The 0–0 Franck–Condon factor for ¹¹⁵In¹⁶O⁻ → ¹¹⁵In¹⁶O

In the photodetachment of ¹¹⁵In¹⁶O⁻, each electronic state has a vibrational Hamiltonian H = −B d²/dρ² + V on ρ = r/rₑ > 0, where r is the bond length and z = 1 − 1/ρ. In cm⁻¹, for the reduced mass 14.04 u, without rotation or electron spin:

¹¹⁵In¹⁶O⁻ (¹Σ⁺): rₑ = 1.933 Å, B = 0.3213, V = 344900z² − 460000z³ − 287000z⁴ − 444000z⁵ + 12000000z⁶, fitted to CCSD(T)/def2-TZVPPD energies from 1.72 to 2.27 Å.
¹¹⁵In¹⁶O (²Σ⁺): rₑ = 1.928 Å, B = 0.323, V = 282400z² − 460000z³ + 135000z⁴ − 204000z⁵ + 5200000z⁶, fitted to CCSD(T)/def2-TZVPP energies from 1.72 to 2.34 Å.

Outside those ranges each V is only made to keep a single well. These rounded numbers define the problem. Use energy bounds to enclose q, the squared overlap in r of the two exact ground states. All claims are about this model, not about experiment.

Bounds, including any figure marked "at least", are rounded outwards (lower ones down, upper ones up), with Eckart's ε − L and α rounded up, and β − L down. Percentages, ratios and ⟨V⟩ (as ε less the kinetic energy) come from the printed numbers, but ε − L for several functions does not.

If a trial state has energy ε, and L ≤ E₀ and ε < β ≤ E₁, then Eckart's inequality limits its angle α from the ground state: sin²α ≤ (ε − L)/(β − L), in radians. A better L is Temple's, ε − σ²/(β − ε), where σ² is the energy variance. Kratzer's potential D(z − η)² supplies a first L, and β, through its levels D(1 − η)²(1 − g/n²), with g = D/B and n = v + ½ + √(g + ¼).

For ¹¹⁵In¹⁶O⁻, V ≥ 251600z² (g = 783070) gives L = 284.1, and V ≥ 253000(z − 0.0009)² − 1 gives β = 850.7. The state ρ^1034 exp(−1032ρ) has kinetic energy 0.3213·1032²/2067 = 165.550 and ⟨V⟩ ≈ 166.462, so ε ≤ 332.012. Then sin²α ≤ 48.0/566.6, and α ≤ 0.296. Its energy variance is 145.1, so Temple's bound is L = 331.732, which gives sin²α ≤ 0.280/518.9 and α ≤ 0.0233. On a grid, uncertified, α = 0.0061.

For ¹¹⁵In¹⁶O, V ≥ 192080(z − 0.00034)² − 0.07 (g = 594670) gives L = 248.6, and V ≥ 193000(z − 0.001)² − 1 gives β = 744.4. The state ρ^934.22 exp(−932ρ) has kinetic energy 0.323·932²/1867.44 = 150.241 and ⟨V⟩ ≈ 150.998, so ε ≤ 301.239. Then sin²α ≤ 52.7/495.8, and α ≤ 0.333. Its energy variance is 196.5, so Temple's bound is L = 300.795, which gives sin²α ≤ 0.444/443.6 and α ≤ 0.0317. On a grid, uncertified, α = 0.0078.

In r the trial states decay as exp(−533.88515r) and exp(−483.40249r), and peak at 1.9367 and 1.9326 Å. With I(n, k) = Γ(n)/kⁿ their overlap is

I(1969.22, 1017.28764)/√(I(2069, 1067.7703)·I(1869.44, 966.80498)) ≈ 0.99828 ≈ cos 0.05865.

Angles between states obey the triangle inequality, so with Temple's bounds the exact states are 0.05865 ± 0.055 apart, and 0.987 ≤ q ≤ 1.000. The table's later rows mix in neighbouring powers of ρ, equally on both sides, and θ is the angle between the two trial states.

functions | L from | ε − L of ¹¹⁵In¹⁶O⁻ | α of ¹¹⁵In¹⁶O⁻ | ε − L of ¹¹⁵In¹⁶O | α of ¹¹⁵In¹⁶O | θ | q | width/0.996470 | time
1 | Kratzer | 48.0 | 0.296 | 52.7 | 0.333 | 0.0586 | [0.59, 1.00] | 41% | –
1 | Temple | 0.280 | 0.0233 | 0.444 | 0.0317 | 0.05865 | [0.987, 1.000] | 1.3% | 20 ms
3 | Temple | 0.279 | 0.0232 | 0.443 | 0.0317 | 0.05867 | [0.987, 1.000] | 1.3% | 10 ms
5 | Temple | 0.000161 | 0.000558 | 0.000488 | 0.00105 | 0.059502 | [0.99627, 0.99666] | 0.039% | 10 ms
7 | Temple | 3.93×10⁻⁶ | 8.71×10⁻⁵ | 4.46×10⁻⁶ | 0.000101 | 0.0595027 | [0.996441, 0.996486] | 0.0045% | 20 ms
9 | Temple | 8.06×10⁻⁸ | 1.25×10⁻⁵ | 5.03×10⁻⁷ | 3.37×10⁻⁵ | 0.05950266 | [0.996458, 0.996470] | 0.0012% | 30 ms

Three functions gain almost nothing over one. From 1 to 9 functions the sum of Temple's two gaps shrinks 1200000-fold, but that of the angles, which go as their square roots, only 1200-fold. In the last row ¹¹⁵In¹⁶O contributes 73% of the total. Harmonic states exp(−a(r − rₑ)²/2), with a₁ = 277.286 and a₂ = 251.546 Å⁻² and centres 0.005 Å apart, would give q = [2√(a₁a₂)/(a₁ + a₂)]·exp(−0.005²a₁a₂/(a₁ + a₂)) ≈ 0.995527, too low by at least 0.00093. Since q > ½, no other level of ¹¹⁵In¹⁶O can take a larger share than v = 0. The nine functions put the zero-point energies in [331.93924, 331.93925] and [301.13109, 301.13110], so it changes by an amount in [−30.80816, −30.80814] cm⁻¹.

Gaps and ratios use the printed bounds unless stated. Intermediate decimals and uncertified values are each rounded from full precision.